Glauber dynamics of the Ising model with mixed couplings in a field on the diamond chain

Every site of the diamond chain (each hub site has 4 slanted bonds; each side site has 2 slanted bonds and 1 vertical bond) has a spin + or −. A configuration's weight has a factor 2 per slanted bond with equal spins, 2/3 per vertical bond with equal spins and 5 per +. At rate 1 each site is redrawn given the rest. Bound the generator's least nonzero decay rate Δ, for all large periodic systems whose length is a multiple of 6 cells.

All bounds and ranges are rounded outwards (lower limits down, upper ones up). The percentage width comes from the printed bounds.

Dobrushin's bound. A one-site difference between two coupled copies heals at rate 1. It spreads to a neighbour no faster than its influence, the total variation by which it changes that neighbour's law. So Δ ≥ 1 − Σ influence. Throughout, outside neighbours are treated as independent, even if shared or adjacent, which only adds cases. A site's law, as one neighbour (the partner) changes, with one row for each value of its odds:
other neighbours | odds +:− without the partner | P(+) if the partner is +, − | influence
hub site, slanted bond:
slanted +++ | 40:1 | 80/81, 20/21 | 20/567
slanted ++− | 10:1 | 20/21, 5/6 | 5/42
slanted +−− | 5:2 | 5/6, 5/9 | 5/18
slanted −−− | 5:8 | 5/9, 5/21 | 20/63
side site, slanted bond:
slanted +, vertical + | 20:3 | 40/43, 10/13 | 90/559
slanted +, vertical − | 15:1 | 30/31, 15/17 | 45/527
slanted −, vertical + | 5:3 | 10/13, 5/11 | 45/143
slanted −, vertical − | 15:4 | 15/17, 15/23 | 90/391
side site, vertical bond:
slanted ++ | 20:1 | 40/43, 30/31 | 50/1333
slanted +− | 5:1 | 10/13, 15/17 | 25/221
slanted −− | 5:4 | 5/11, 15/23 | 50/253
Here weighting hub and side sites 29:23 multiplies each term by the neighbour's weight over the site's, and 1 − max((92/29)·45/143, (58/23)·20/63 + 1·50/253) gives Δ ≥ 7/4147.

Pairs. Minus the generator is a sum H of projectors hₓ = 1 − (conditional average over site x), which commute unless adjacent, so H² ≥ H + Σ{h,h′} over bonds. Also {h,h′} ≥ −c(th + h′/t) for any t > 0, with c the two sites' maximal correlation given the rest. The largest distinct values:
bond | their odds without each other | joint weights | c²
slanted | 5:2, 5:3 | [[50,15], [10,12]] | 450²/(65·22·60·27) = 25/286
slanted | 5:2, 15:4 | [[75,10], [15,8]] | 450²/(85·23·90·18) = 25/391
slanted | 5:8, 5:3 | [[50,15], [40,48]] | 1800²/(65·88·90·63) = 0.0999
slanted | 5:8, 15:4 | [[75,10], [60,32]] | 1800²/(85·92·135·42) = 0.0731
vertical | 20:1, 5:4 | [[200,240], [15,8]] | 2000²/(440·23·215·248) = 2500/337249
vertical | 5:1, 5:1 | [[50,15], [15,2]] | 125²/(65·17·65·17) = 625/48841
vertical | 5:1, 5:4 | [[50,60], [15,8]] | 500²/(110·23·65·68) = 1250/55913
vertical | 5:4, 5:4 | [[25,30], [30,16]] | 500²/(55·46·55·46) = 2500/64009
So c ≤ 0.3161 on slanted bonds and 50/253 on vertical bonds. Then weighting hub and side sites 347:274 multiplies each term by the neighbour's weight over the site's, and 1 − max((1096/347)·0.3161, (347/137)·0.3161 + 1·50/253) gives Δ ≥ 0.00159.

The coefficient of h may depend on the other sites, which h leaves alone. An exact check shows {h,h′} + ah + a′h′ ≥ 0 with these a, listed by the site's odds without its partner, for partner +, −:
hub site, slanted bond: 40:1 → 0.16, −0.08; 10:1 → 0.24, −0.04; 5:2 → 0.37, 0.06; 5:8 → 0.46, 0.16
side site, slanted bond: 20:3 → 0.31, 0.07; 15:1 → 0.25, 0.01; 5:3 → 0.49, 0.28; 15:4 → 0.3, 0.15
side site, vertical bond: 20:1 → 0.04, 0.15; 5:1 → 0.09, 0.33; 5:4 → 0.09, 0.35
Over its bonds, a site's a add up, for example, to −0.08 + 3·0.24 = 0.64 amid slanted +++− (hub); −2·0.04 + 2·0.37 = 0.66 amid slanted ++−− (hub); 3·0.06 + 0.46 = 0.64 amid slanted +−−− (hub); 2·0.31 + 0.04 = 0.66 amid slanted ++, vertical + (side); 0.07 + 0.49 + 0.09 = 0.65 amid slanted +−, vertical + (side); 0.01 + 0.3 + 0.33 = 0.64 amid slanted +−, vertical − (side); 2·0.28 + 0.09 = 0.65 amid slanted −−, vertical + (side). The largest possible sum is 0.66, so Δ ≥ 0.34.

Clusters. A semidefinite program shares the products in H² among the bonds and the connected sets of k sites, so that each set's Σb{h,h′} + Σah is ≥ 0 for every boundary. Then Δ ≥ 1 − Σa, summed over the sets that contain a site.
k | shapes | boundary cases | Δ ≥ (each a constant) | Δ ≥ (each a depends on the neighbours) | unknowns in the latter | seconds
2 | 2 | 22 | 0.00175 | 0.365 | 22 | 0.02
3 | 3 | 81 | 0.272 | 0.627 | 76 | 0.2
4 | 3 | 148 | 0.403 | 0.702 | 114 | 1
5 | 5 | 364 | 0.554 | 0.743 | 189 | 18
Without the positive products of non-neighbours, k = 5 gives 0.640.

Upper bound. Δ ≤ ⟨H²⟩/⟨H⟩ for any test function. Take Σεₓuₓ, with u = 1, −1 on +, − and ε of one sign, of size 3:1 on hub and side sites. With dₓ = hₓuₓ, the ratio is 1 + 2Σ_bonds Re(ε*ε′)⟨dd′⟩/Σ_sites |ε|²⟨d²⟩. Each average lies between its extremes over all boundary conditions of a surrounding patch:
patch | ⟨d²⟩ hub | ⟨d²⟩ side | ⟨dd′⟩ slanted | ⟨dd′⟩ vertical | Δ ≤
6 sites (0.02 s) | 0.093 to 0.168 | 0.267 to 0.359 | −0.0315 to −0.014 | 0.0121 to 0.0279 | 0.875
10 sites (0.02 s) | 0.095 to 0.102 | 0.27 to 0.274 | −0.0164 to −0.0144 | 0.0127 to 0.0133 | 0.783
14 sites (0.04 s) | 0.0955 to 0.0959 | 0.2708 to 0.2711 | −0.01458 to −0.01449 | 0.01272 to 0.01277 | 0.771
20 sites (0.7 s) | 0.095577 to 0.095583 | 0.270817 to 0.270823 | −0.014502 to −0.0145 | 0.012727 to 0.012729 | 0.770
Per cell, the last is 1 + (−24·0.0145 + 2·0.012729)/(9·0.095583 + 2·0.270823). So 0.743 ≤ Δ ≤ 0.770, a width of 3.5% of the upper bound.